Thermal correlation of the spin-½ transverse-field Ising model on the alternating chain at T = 3

The infinite alternating chain has sites A and B in each cell (x). With a bare letter meaning cell 0, the bonds of type 1 are the translates of A–B; those of type 2 are the translates of A–B(−1). Each site has Pauli matrices X, Y, Z, and H is the sum of −XᵢXⱼ over bonds of type 1, (1/2) XᵢXⱼ over bonds of type 2 and −3 Zᵢ over sites. Bound ⟨X₁X₂⟩, where spin 1 is on A and spin 2 is on B, in any equilibrium state at temperature T = 3 that has all of H's symmetries.

Bounds are rounded outwards (lower ones down, upper ones up), unless marked "about". Gaps come from the printed numbers.

In equilibrium no local operator a can lower the free energy, which gives the energy–entropy balance ⟨a†[H,a]⟩/T ≥ ⟨a†a⟩ ln(⟨a†a⟩/⟨aa†⟩). The right side is convex, and so at least its tangent (1 + t)⟨a†a⟩ − c⟨aa†⟩ whenever c ≥ eᵗ.

Number the nearby sites 3 = B(−1), 4 = A(1). Then [H, X₁] = −6iY₁ and [H, Z₁] = 2iY₁X₂ − iY₁X₃, and so on. Symmetry, with complex conjugation, reduces the averages needed below to m₁ = ⟨X₁X₂⟩, m₂ = ⟨Y₁Y₂⟩, m₃ = ⟨Z₁Z₂⟩, m₄ = ⟨X₁X₃⟩, m₅ = ⟨X₂X₃⟩, m₆ = ⟨Z₁⟩ and m₇ = ⟨Z₁X₂X₃⟩. Each inequality is scaled to whole numbers.

For a lower bound:
a = Z₂ − iX₁Y₂ + iY₁X₂ − Z₁ has ⟨a†a⟩ = 4 − 4m₁ − 4m₂ − 4m₃, ⟨aa†⟩ = 4 + 4m₁ + 4m₂ − 4m₃ and ⟨a†[H,a]⟩ = −8 + 8m₁ + 8m₂ + 8m₃ − 4m₄ + 4m₅, and with t = 1/4, c = 9/7 gives −53 + 269m₁ + 269m₂ + 53m₃ − 28m₄ + 28m₅ ≥ 0.
a = X₂ + iY₂ + X₁ + iY₁ has ⟨a†a⟩ = 4 + 2m₁ + 2m₂ − 4m₆, ⟨aa†⟩ = 4 + 2m₁ + 2m₂ + 4m₆ and ⟨a†[H,a]⟩ = −24 − 8m₁ − 12m₂ − 4m₃ − 2m₄ + 28m₆ − 2m₇, and with t = −2, c = 1/7 gives −36 − 4m₁ − 18m₂ − 14m₃ − 7m₄ + 62m₆ − 7m₇ ≥ 0.
The positive operator (1 − X₂X₃)(1 + X₁X₃) gives 1 − m₁ + m₄ − m₅ ≥ 0.
Stationarity, ⟨[H, X₁Y₂]⟩ = 0, gives 6m₁ − 6m₂ − 2m₆ + m₇ = 0.
Added with weights 2, 3, 55, 80, these make −159 + 951m₁ + 4m₂ + 64m₃ − 22m₄ + m₅ + 26m₆ + 59m₇ ≥ 0. As no m exceeds 1 in size, m₁ ≥ −17/951, about −0.018.

For an upper bound:
a = Z₂ + iX₁Y₂ − iY₁X₂ − Z₁ has ⟨a†a⟩ = 4 + 4m₁ + 4m₂ − 4m₃, ⟨aa†⟩ = 4 − 4m₁ − 4m₂ − 4m₃ and ⟨a†[H,a]⟩ = 8 + 8m₁ + 8m₂ − 8m₃ − 4m₄ − 4m₅, and with t = 1, c = 11/4 gives 17 − 49m₁ − 49m₂ − 17m₃ − 4m₄ − 4m₅ ≥ 0.
a = X₂ + iY₂ + Z₁X₂ + iZ₁Y₂ has ⟨a†a⟩ = 4 − 4m₃, ⟨aa†⟩ = 4 + 4m₃ + 8m₆ and ⟨a†[H,a]⟩ = −24 + 4m₁ + 4m₂ + 24m₃ − 4m₄, and with t = −1, c = 3/8 gives −39 + 8m₁ + 8m₂ + 57m₃ − 8m₄ + 18m₆ ≥ 0.
a = X₂ − iY₂ − Z₁X₂ + iZ₁Y₂ has ⟨a†a⟩ = 4 − 4m₃, ⟨aa†⟩ = 4 + 4m₃ − 8m₆ and ⟨a†[H,a]⟩ = 24 + 4m₁ + 4m₂ − 24m₃ − 4m₄, and with t = 2, c = 15/2 gives 39 + 2m₁ + 2m₂ + 51m₃ − 2m₄ − 90m₆ ≥ 0.
Stationarity, ⟨[H, X₁Y₂]⟩ = 0, gives −6m₁ + 6m₂ + 2m₆ − m₇ = 0.
Added with weights 15, 2, 3, 118, these make 294 − 1421m₁ − 5m₂ + 12m₃ − 82m₄ − 60m₅ + 2m₆ − 118m₇ ≥ 0. As no m exceeds 1 in size, m₁ ≤ 573/1421, about 0.403.

Imposing this for every a on k connected sites, at 12 equally spaced t up to ±2.2, with stationarity and positive density matrices on k + 1 sites, is a semidefinite program. Gaps are relative to a 14-site cluster's uncertified 0.19.
k | shapes of k sites | unknown averages | m₁ ≥ | m₁ ≤ | gap | time
1 | 1 | 7 | −0.337 | 0.848 | 624% | 0.3 s
2 | 2 | 17 | 0.166 | 0.231 | 34% | 0.2 s
3 | 1 | 67 | 0.184 | 0.208 | 13% | 0.7 s

At k = 3, the range is [−1.000, 1.000] without the balance inequalities, [0.162, 0.279] with only the negative t, [0.155, 0.227] with only the positive t, and [0.183, 0.209] with four t up to ±1.8. Leaving out stationarity gives [0.135, 0.259]. At other temperatures, with the t spaced to suit, it is [0.078, 0.082] at T = 12, [0.137, 0.147] at T = 6, [0.172, 0.203] at T = 3/2 and [0.162, 0.175] at T = 3/4.